The spin of six strongly repelling electrons on a seven-site cluster with 12 bonds

The seven sites have one orbital each, and the 12 bonds are 1–2–3–4, 5–6, 1–3, 1–4, 1–5, 2–4, 3–5, 3–6, 3–7 and 5–7. The Hamiltonian is H = −t Σ hᵢⱼ + U Σ nᵢ↑nᵢ↓, where hᵢⱼ = Σσ (c†ᵢσ cⱼσ + h.c.) hops along a bond. Here t = 1, so energies are in units of t.

This finite Hubbard model holds six electrons, and E(S) is its lowest energy with total spin S. Which spin does the ground state have at large U, and from which U on can that be proved?

Each U that suffices for the proof is rounded up, as are bounds marked ≤. Ratios come from the printed numbers.

The one-electron levels are −3.7594, −1.3711, 0, 0.4663, 1, 1.6642 and 2. The fully polarized state fills the lowest six, for an energy of −2.0000 at any U. There is one hole, and the product of the matrix elements −t is negative around the loop through sites 1, 2 and 3, so Nagaoka's sign condition fails. Let T be the hopping, P project on states with no doubly occupied site, and Q = 1 − P. At U = ∞ only PTP is left.

S | multiplets in P | in Q | lowest of T | lowest of PTP
0 | 35 | 455 | −10.2610 | −2.8643
1 | 63 | 525 | −9.7947 | −2.9039
2 | 35 | 105 | −7.4236 | −2.7382
3 | 7 | 0 | −2.0000 | −2.0000

The triplet wins at U = ∞, and since that state feels no repulsion, its energy E* ≈ −2.9039 is an upper bound at every U. For another spin, let γ be the height of PTP above E*, and κ the depth of T below E*, so that Q(H − E*)Q ≥ U − κ. With B = QTP, the Schur complement shows that this spin lies above E* once U > κ + ‖B(PTP − E*)⁻¹B†‖, and more crudely once U > κ + ‖B‖²/γ. For S = 0 the crude value is about 7.3571 + 24.15/0.0396. Keeping all of QHQ gives the exact U at which the spin passes E*. Each value is rounded up and verified (0.1 s in all), and covers every larger U. S = 3 has no states in Q, and stays above E*.

S | κ | γ | ‖B‖² | U that suffices: crude | with the resolvent | with all of QHQ
0 | 7.3571 | 0.0396 | 24.15 | 618 | 544 | 536
2 | 4.5197 | 0.1657 | 17.38 | 110 | 107 | 102

So the ground state is a triplet for every U ≥ 536. The crude test asks for 1.15 times that, and the resolvent for 1.01 times. The triplet's own energy is lower at finite U, and an upper bound found at one U holds for all smaller U. Using it in place of E* extends the proof a step at a time.

from U | E(1) ≤ | first other spin to reach it | proved down to U
536 | −2.9459 | 0 | 260
260 | −2.9904 | 0 | 168
168 | −3.0375 | 0 | 122
122 | −3.0875 | 0 | 94.1
94.1 | −3.1414 | 0 | 75.6
75.6 | −3.1987 | 0 | 62.4
62.4 | −3.2599 | 0 | 52.6
52.6 | −3.3248 | 0 | 45

Together these prove S = 1 for all U ≥ 45, where we stop. Uncertified values of E(S) − E*, for the spins that depend on U, are:

U | S = 0 | S = 1 | S = 2
10 | −1.774 | −1.958 | −1.302
20 | −0.952 | −1.062 | −0.632
50 | −0.375 | −0.442 | −0.166
100 | −0.170 | −0.224 | −0.002
200 | −0.066 | −0.112 | 0.081
500 | −0.003 | −0.045 | 0.132
1000 | 0.018 | −0.023 | 0.149

Other electron numbers N < 7 go the same way.

N | E* | other S | κ | γ | ‖B‖² | U with the resolvent | with all of QHQ
2 | −6.0243 (S = 0) | 1 | −0.8938 | 0.8938 | 0.00 | 0 | 0
3 | −6.4369 (S = 1/2) | 3/2 | −1.3064 | 1.3064 | 0.00 | 0 | 0
4 | −6.3159 (S = 0) | 1 | 2.5740 | 0.2305 | 17.97 | 71.2 | 64.7
4 | the same | 2 | −1.6517 | 1.6517 | 0.00 | 0 | 0
5 | −5.0233 (S = 1/2) | 3/2 | 3.4003 | 0.2572 | 18.05 | 63 | 56.8
5 | the same | 5/2 | −1.3591 | 1.3591 | 0.00 | 0 | 0